Weighted clusters for the spin-1/2 ring-exchange model on a bond-depleted simple cubic lattice, J = (0.5, 0.3, 1, 0.6), K = 0.2

Spins 1/2 sit on an infinite simple cubic lattice with 2/9 of its bonds removed. Its 3D cell has six sites (A1 to A4, B1, B2), and A2(1,0,0) is A2 shifted by (1,0,0) cells. Each cell's 14 bonds form four symmetry classes:
class 1, J₁ = 0.5: A1–A2, A1–A2(1,0,0), A3–A4, A3–A4(−1,0,0) (making chains)
class 2, J₂ = 0.3: A1–B2(0,0,−1), A2–B1(−1,1,0), A3–B1, A4–B2(1,1,0) (making three-site paths)
class 3, J₃ = 1: A1–B1, A2–B2(0,1,−1), A3–B2, A4–B1(0,1,0) (making three-site paths)
class 4, J₄ = 0.6: A1–A4(0,0,−1), A2–A3 (making dimers)
H = Σ J Sᵢ·Sⱼ + K Σ R counts each bond once, with K = 0.2 and ħ = 1. Each cell has a term R on the rings A1–A2–A3–B1, A1–A2(1,0,0)–B2(1,1,−1)–A4(0,0,−1), A1–A4(0,0,−1)–A3(0,0,−1)–B2(0,0,−1) and A2–A3–A4(−1,0,0)–B1(−1,1,0). It is the cyclic permutation of the four spins plus its inverse. Bound the ground-state energy per site, e.

Bounds are rounded outwards (lower ones down, upper ones up). Unless stated otherwise, gaps and percentages come from the printed numbers.

Let c₁, c₂, c₃, c₄ be the means of ⟨S·S⟩ over each class and r that of ⟨R⟩ over the rings. Then e = (1/3)c₁ + 0.2 c₂ + (2/3)c₃ + 0.2 c₄ + (2/15)r. One bond has S·S = −3/4, 1/4 at total spin 0, 1, with levels −0.375, 0.125 in class 1; −0.225, 0.075 in class 2; −0.75, 0.25 in class 3; −0.45, 0.15 in class 4. R lies between −2 and 2. Term by term, e ≥ −(2/3) × 0.375 − (2/3) × 0.225 − (2/3) × 0.75 − (1/3) × 0.45 − (2/3) × 0.4 > −1.3167.

Any state bounds e from above. These repeat a unit along the given cell vectors, perhaps with commuting or disjoint gates on top, so that interval arithmetic can evaluate them on the infinite lattice.
optimized unit | repeated by | e ≤
twelve unentangled spins | (1,0,0) (0,2,0) (0,0,1) | −0.35 + 10⁻⁶
two 12-site clusters | (2,0,0) (1,−2,0) (0,0,1) | −0.4529
one 12-site cluster joined by two 4-site gates | (1,0,0) (0,2,0) (0,0,1) | −0.4662

For Anderson's cluster bound, spread one cell's total couplings, 2 for c₁, 1.2 for c₂, 4 for c₃, 1.2 for c₄ and 0.8 for r, over the matching terms in a cluster, to make an operator W. Averaged over its symmetry copies, ⟨W⟩ = 6e in the ground state, so e ≥ λ/6 for its lowest eigenvalue λ. The weights can be tuned, and other terms added with weights that cancel over equivalent places, since neither changes that average. These are six of 48 clusters tried with tuned weights, each the best trade-off of bound and simplicity in its size range, except V, picked as a weaker contrast:
I, a class-2 bond with four of its seven neighbours: A1, B2(0,0,−1), A3(0,0,−1), A4(0,0,−1), A2(0,−1,0), A2
II, a class-2 bond with five of its seven neighbours and one further site: A1, B2(0,0,−1), A3(0,0,−1), A4(0,0,−1), A2(0,−1,0), A2, A4(−1,−1,−1), A1(−1,−1,0)
III, a class-2 bond with its seven neighbours and two further sites: A1, B2(0,0,−1), A3(0,0,−1), A4(0,0,−1), A2(0,−1,0), A2, B1, A2(1,0,0), A4(−1,−1,−1), A1(−1,−1,0), B2(1,1,−1)
IV, a class-2 bond with its seven neighbours and three further sites: A1, B2(0,0,−1), A3(0,0,−1), A4(0,0,−1), A2(0,−1,0), A2, B1, A2(1,0,0), A4(−1,−1,−1), A3, A1(−1,−1,0), B2(1,1,−1)
V, B1 with its four neighbours and eight further sites: B1, A1, A4(0,−1,0), A3, A2(1,−1,0), A2, A3(1,−1,0), A2(1,0,0), A3(0,−1,0), A4, A1(0,−1,0), B2(1,0,0), B2(0,0,−1)
VI, a class-2 bond with its seven neighbours and five further sites: A1, B2(0,0,−1), A3(0,0,−1), A4(0,0,−1), A2(0,−1,0), A2, B1, A2(1,0,0), A4(−1,−1,−1), A1(−1,0,0), A4(−1,0,−1), A3, A1(−1,−1,0), B2(1,1,−1)

The table has certified lower bounds on e, with the number of free weights in brackets. The gap is from a row's best bound to the best trial state's energy, relative to 0.4995, that state's depth below the infinite-temperature energy 1/30.
cluster | sites | bonds by class | equal weights | tuned weights | added pair terms | added four-site terms | gap | seconds
I | 6 | 2+1+2+1 | −0.7087 | −0.6676 (2) | none free | none free | 40% | <0.1
II | 8 | 3+2+2+2 | −0.6284 | −0.6094 (6) | −0.6093 (11) | −0.6093 (59) | 29% | 0.2
III | 11 | 4+3+4+2 | −0.6374 | −0.5695 (11) | −0.5625 (20) | not run | 19% | 0.7
IV | 12 | 4+4+4+3 | −0.6231 | −0.5601 (14) | −0.5515 (24) | not run | 17% | 1
V | 13 | 6+4+2+2 | −0.6045 | −0.5780 (3) | −0.5768 (8) | not run | 22% | 1
VI | 14 | 6+4+4+4 | −0.6453 | −0.5542 (17) | −0.5430 (42) | not run | 15% | 12
On VI, tuned weights close 51% of the gap from −0.6453 and added pair terms 6.3%. The 12 sites of IV beat the 13 of V by 0.0253.

Number the sites of III from 1 to 11. Each row's terms share its weight evenly.
for | terms | equal weight | mean in a ground state of that W | tuned weight
c₁ | 1–6 | 0.5 | −0.314 | 0.82
c₁ | 1–8 | 0.5 | −0.085 | 0.75
c₁ | 3–4 | 0.5 | −0.370 | 0.22
c₁ | 5–10 | 0.5 | −0.412 | 0.21
c₂ | 1–2 | 0.4 | 0.0002 | 0.92
c₂ | 2–9 | 0.4 | −0.102 | 0.25
c₂ | 4–11 | 0.4 | −0.143 | 0.03
c₃ | 1–7 | 1 | −0.586 | 1.12
c₃ | 2–3 | 1 | −0.501 | 1.44
c₃ | 2–5 | 1 | −0.235 | 1.43
c₃ | 8–11 | 1 | −0.688 | 0.01
c₄ | 1–4 | 0.6 | 0.070 | 0.91
c₄ | 9–10 | 0.6 | −0.327 | 0.29
r | 1–4–3–2 | 4/15 | −1.135 | 0.39
r | 1–8–11–4 | 4/15 | −1.183 | 0.2
r | 10–5–2–9 | 4/15 | −1.327 | 0.21
Equal weights let c₃ be −0.688 on 8–11 but −0.235 on the equivalent 2–5. Tuning gives these two terms the weights 0.010 and 1.4, and both means become −0.436 in a mixture of the tuned W's lowest states. For total Sᶻ = 1/2, 3/2, 5/2, 7/2, 9/2, W's lowest levels are −3.4167, −3.4165, −3.4059, −3.0462, −1.1489, and no other sector goes below the least of them. With these rounded weights, interval Cholesky factorization proves W ≥ −3.4168, so e ≥ −0.5695.

That optimum still tells apart operators that the lattice makes equivalent. Added terms equalize the sets (a), (b) and (c) in turn, each the best of up to four tried, using six of the nine further free weights.
set | added terms | mean just before its turn | weight
(a) | S·S on 1–11 | 0.219 | 0.31
(a) | S·S on 2–4 | 0.166 | −0.4
(a) | S·S on 2–10 | 0.165 | −0.31
(a) | S·S on 6–7 | 0.243 | 0.4
(b) | S·S on 1–3 | 0.154 | −0.28
(b) | S·S on 4–8 | 0.164 | 0.01
(b) | S·S on 5–9 | 0.188 | 0.27
(c) | S·S on 1–5 | 0.086 | −0.08
(c) | S·S on 3–9 | 0.103 | 0.08
The 16 earlier weights are now 0.96, 0.89, 0.01, 0.14, 0.6, 0.49, 0.11, 1.14, 1.34, 1.36, 0.16, 0.9, 0.3, 0.37, 0.23, 0.2. With this rounding, W ≥ −3.3766, so e ≥ −0.5628, a gain of 0.0067. With unrounded weights, the three steps bring 85.5%, 12.8% and 1.7% of the gain. The table's −0.5625 comes from a separate certificate, with all 20 free weights tuned to seven decimals.

The best lower bound is the table's entry for VI with added pair terms, whose certificate isn't printed. So −0.5430 ≤ e ≤ −0.4662, which is 0.1162 to 0.1930 below the unentangled state's −0.35. Diagonalizing 18 sites with periods (2,−1,0) (1,1,0) (0,0,1) gives an uncertified −0.4774.
uncertified mean | optimum of cluster VI | best trial state | difference × coefficient in e
c₁ | −0.2695 | −0.2313 | 0.0127
c₂ | −0.1003 | −0.1424 | −0.0084
c₃ | −0.4472 | −0.4500 | −0.0019
c₄ | −0.1528 | −0.1951 | −0.0085
r | −0.7829 | −0.1620 | 0.0828
The last column adds up to 0.0767, which differs from cluster VI's gap of 0.0768 owing to rounding.

Retuning cluster IV, without added terms, at other values of K gives these bounds, beside some of its uncertified means:
K | e ≥ | r
−0.4 | −0.7097 | 1.04
−0.2 | −0.5904 | 0.70
0 | −0.5286 | 0.22
0.4 | −0.6909 | −1.09
0.6 | −0.8432 | −1.18
1 | −1.1742 | −1.30
Used as a trial state at another K, the original ground state has energy e + ((2/3)r)(K − 0.2), which can't be below that row's bound. Since e ≤ −0.4662, K = 1 gives r ≥ (−1.1742 + 0.4662)/(8/15) ≥ −1.328 and K = −0.2 gives r ≤ (−0.5904 + 0.4662)/(−4/15) ≤ 0.466.